Casimir inequalities for the spin-(1, ½, ½, ½, ½) Heisenberg chain of corner-sharing hexagons

Each cell n ∈ ℤ has spins aₙ, bₙ, cₙ, dₙ and fₙ of lengths 1, ½, ½, ½ and ½ (ħ = 1), and

H = Σₙ [2 (aₙ·bₙ + aₙ·cₙ + dₙ·aₙ₊₁ + fₙ·aₙ₊₁) + 3 (bₙ·dₙ + cₙ·fₙ)].

Bound the ground-state energy per cell, e, in exact rationals by adding angular momenta.

Bounds and percentage ranges are rounded outwards (lower ends down, upper ends up), but a fraction's decimal after ≈ is rounded to the nearest. The gap and percentages come from the printed bounds.

Averaged over n, let x = ⟨aₙ·bₙ + aₙ·cₙ + dₙ·aₙ₊₁ + fₙ·aₙ₊₁⟩/4 and y = ⟨bₙ·dₙ + cₙ·fₙ⟩/2, so that e = 8x + 6y. A block here is two groups of spins, with one coupling inside each and one between them. The pairs in a group of total length A add up to [A(A + 1) − Σs(s + 1)]/2, and groups of lengths A ≥ B have a scalar product in [−B(A + 1), AB]. A block's lowest level, averaged over its images under the lattice's symmetries, is a linear inequality on the means, and a linear program combines these.

Single bonds give x ≥ −1 and y ≥ −3/4, so e ≥ −8 − 9/2 = −25/2 = −12.5.

Blocks of three spins:
- b₁·(a₁ + d₁) ≥ −½×(3/2 + 1), so x + y ≥ −5/4 (the last optimum had −7/4).
Then e = 2x + 6(x + y) ≥ −2 − 15/2 = −19/2 = −9.5. An optimal point is x = −1, y = −1/4.

Blocks of four spins:
- a₂·(d₁ + f₁ + b₂) ≥ −1×(3/2 + 1), so x ≥ −5/6 (was −1).
Then e = 2x + 6(x + y) ≥ −5/3 − 15/2 = −55/6 ≈ −9.1667. An optimal point is x = −5/6, y = −5/12.

Blocks of five spins:
- a₂·(d₁ + f₁ + b₂ + c₂) ≥ −1×(2 + 1), so x ≥ −3/4 (was −5/6).
Then e = 2x + 6(x + y) ≥ −3/2 − 15/2 = −9. An optimal point is x = −3/4, y = −1/2. Such blocks of six gain nothing in x and y alone.

All two-group blocks of up to six among seven consecutive spins (ordered a₁, b₁, c₁, d₁, f₁, a₂, …), with 12 unknowns, stay at −9.

From above, take products of blocks in which two groups at full length are coupled to their least total spin. The projection theorem gives the moments, and a bond between blocks has their product. Periods of 1 and 2 cells were searched.
- Single spins, repeated every two cells: point a₁, d₁, f₁, b₂, c₂ up and b₁, c₁, a₂, d₂, f₂ down. Then x = −1/2 and y = −1/4, so e ≤ −11/2 = −5.5.
- Pairs: nothing lower was found.
- Up to five spins, repeated every two cells: couple d₁ + f₁ + b₂ + c₂ (spin 2) with a₂ to total spin 1, pointing down, so that, for example, ⟨d₁·a₂⟩ = −3/4, ⟨dᶻ₁⟩ = −3/8 and ⟨aᶻ₂⟩ = 1/2; likewise d₂ + f₂ + b₃ + c₃ with a₃, pointing up. Then x = −3/4 and y = −9/64, so e ≤ −219/32 ≈ −6.8438.

Numerically, weighted clusters of 11 spins certify e ≥ −8.224 (0.1 s for the best cluster tried), and a matrix-product state of bond dimension 32 certifies e ≤ −8.109 (0.5 s). The gap between the rational bounds −9 and −219/32 is 2.16, about 27% of |e| ≈ 8.109. By the numerical bounds, the rational lower bound's own error is 35 to 42% of that gap.

The matrix-product state has x = −0.667 and y = −0.462 (uncertified). Its excess over −9 is the sum of each inequality's slack times its multiplier:

inequality | slack | multiplier | product
x ≥ −3/4 | 0.083 | 2 | 0.166
x + y ≥ −5/4 | 0.121 | 6 | 0.726

These products, from the rounded means, add up to 0.892.

With coupling J on the y bonds, e = 8x + 2Jy. The inequalities above give:

J | optimal x, y | e ≥
0 to 4 | −3/4, −1/2 | −6 − J
4 to 8 | −1/2, −3/4 | −4 − (3/2)J